Casimir inequalities for a spin-(3/2, ½, ½, ½) Heisenberg strip with four sites, one pentagon and one hexagon per cell

Each cell n ∈ ℤ has spins aₙ, bₙ, cₙ and dₙ of lengths 3/2, ½, ½ and ½ (ħ = 1), and

H = Σₙ [4 (aₙ·bₙ + aₙ·dₙ + bₙ·aₙ₊₁ + cₙ·cₙ₊₁) + cₙ·bₙ₊₁ + dₙ·cₙ₊₁].

Bound the ground-state energy per cell, e, in exact rationals by adding angular momenta.

Bounds and percentage ranges are rounded outwards (lower ends down, upper ends up), but a fraction's decimal after ≈ is rounded to the nearest. The gap and percentages come from the printed bounds.

Averaged over n, let x = ⟨aₙ·bₙ⟩, y = ⟨aₙ·dₙ⟩, z = ⟨bₙ·aₙ₊₁⟩, u = ⟨cₙ·bₙ₊₁⟩, v = ⟨cₙ·cₙ₊₁⟩ and w = ⟨dₙ·cₙ₊₁⟩, so that e = 4x + 4y + 4z + u + 4v + w. A block here is two groups of spins, with one coupling inside each and one between them. The pairs in a group of total length A add up to [A(A + 1) − Σs(s + 1)]/2, and groups of lengths A ≥ B have a scalar product in [−B(A + 1), AB]. A block's lowest level is a linear inequality on the means, and a linear program combines these.

Single bonds give x ≥ −5/4, y ≥ −5/4, z ≥ −5/4, u ≥ −3/4, v ≥ −3/4 and w ≥ −3/4, so e ≥ −5 − 5 − 5 − 3/4 − 3 − 3/4 = −39/2 = −19.5.

Blocks of three spins:
- b₁·(a₁ + a₂) ≥ −½×(3 + 1), so x + z ≥ −2 (the last optimum had −5/2).
- d₁·(a₁ + c₂) ≥ −½×(2 + 1), so y + w ≥ −3/2 (was −2).
- c₁·(b₂ + c₂) ≥ −½×(1 + 1), so u + v ≥ −1 (was −3/2).
- c₂·(c₁ + c₃) ≥ −½×(1 + 1), so v ≥ −1/2 (was −3/4).
Then e = 4(x + z) + 3y + (y + w) + (u + v) + 3v ≥ −8 − 15/4 − 3/2 − 1 − 3/2 = −63/4 = −15.75. An optimal point is x = −1, y = −5/4, z = −1, u = −1/2, v = −1/2, w = −1/4.

Blocks of four spins:
- b₂·(c₁ + a₂ + a₃) ≥ −½×(7/2 + 1), so x + z + u ≥ −9/4 (was −5/2).
Then e = 3(x + z) + (x + z + u) + 3y + (y + w) + 4v ≥ −6 − 9/4 − 15/4 − 3/2 − 2 = −31/2 = −15.5. An optimal point is x = −3/4, y = −5/4, z = −5/4, u = −1/4, v = −1/2, w = −1/4. Such blocks of five or six gain nothing in x, y, z, u, v and w alone.

All two-group blocks of up to six among nine consecutive spins (ordered a₁, b₁, c₁, d₁, a₂, …), with 32 unknowns, give e ≥ −15.1782 from 27 inequalities, a separate certificate that is not printed.

From above, take products of blocks in which two groups at full length are coupled to their least total spin. The projection theorem gives the moments, and a bond between blocks has their product. Periods of 1 and 2 cells were searched.
- Single spins, repeated every two cells: point a₁, a₂, c₂ up and b₁, c₁, d₁, b₂, d₂ down. Then x = −3/4, y = −3/4, z = −3/4, u = (1/4 − 1/4)/2 = 0, v = −1/4 and w = (−1/4 + 1/4)/2 = 0, so e ≤ −10.
- Pairs, repeated every two cells: couple a₁ with d₁ to total spin 1, pointing up, so that ⟨a₁·d₁⟩ = −5/4, ⟨aᶻ₁⟩ = 5/4 and ⟨dᶻ₁⟩ = −1/4; likewise a₂ with d₂, pointing up; couple c₁ with c₂ to a singlet, so that ⟨c₁·c₂⟩ = −3/4; point b₁, b₂ down. Then x = −5/8, y = −5/4, z = −5/8, u = 0, v = (−3/4 + 0)/2 = −3/8 and w = 0, so e ≤ −23/2 = −11.5.
- Up to five spins, repeated every two cells: couple a₁ with b₁ + d₁ (spin 1) to total spin ½, pointing up, so that, for example, ⟨a₁·b₁⟩ = −5/4, ⟨aᶻ₁⟩ = 5/6 and ⟨bᶻ₁⟩ = −1/6; likewise a₂ with b₂ + d₂, pointing up; couple c₁ with c₂ to a singlet, so that ⟨c₁·c₂⟩ = −3/4. Then x = −5/4, y = −5/4, z = −5/36, u = 0, v = (−3/4 + 0)/2 = −3/8 and w = 0, so e ≤ −217/18 ≈ −12.0556.

Numerically, weighted clusters of 11 spins certify e ≥ −14.798 (0.4 s for the best cluster tried), and a matrix-product state of bond dimension 32 certifies e ≤ −14.221 (2 s). The gap between the rational bounds −15.1782 (from all two-group blocks) and −217/18 is 3.12, about 22% of |e| ≈ 14.221. By the numerical bounds, the rational lower bound's own error is 12 to 31% of that gap.

The matrix-product state has x = −0.942, y = −1.221, z = −0.940, u = −0.022, v = −0.439 and w = −0.032 (uncertified). Its excess over −31/2, which includes its own error, is the sum of each inequality's slack times its multiplier:

inequality | slack | multiplier | product
x + z ≥ −2 | 0.118 | 3 | 0.354
x + z + u ≥ −9/4 | 0.346 | 1 | 0.346
y ≥ −5/4 | 0.029 | 3 | 0.087
y + w ≥ −3/2 | 0.247 | 1 | 0.247
v ≥ −1/2 | 0.061 | 4 | 0.244

These products, from the rounded means, add up to 1.278.

With coupling J on the u and w bonds, e = 4x + 4y + 4z + Ju + 4v + Jw. Keep to coupled pairs. Other blocks then matter too:
- c₂·(c₁ + d₁ + c₃) ≥ −½×(3/2 + 1), so 2v + w ≥ −5/4.
- c₂·(c₁ + b₃ + c₃) ≥ −½×(3/2 + 1), so u + 2v ≥ −5/4.
- c₂·(c₁ + d₁ + b₃ + c₃) ≥ −½×(2 + 1), so u + 2v + w ≥ −3/2.
- c₂·(d₁ + b₃) ≥ −½×(1 + 1), so u + w ≥ −1.

J | optimal x, y, z, u, v, w | e ≥
0 to 6 | −3/4, −5/4, −5/4, −1/4, −1/2, −1/4 | −15 − (1/2)J
6 to 16 | −3/4, −5/4, −3/4, −3/4, −1/4, −1/4 | −12 − J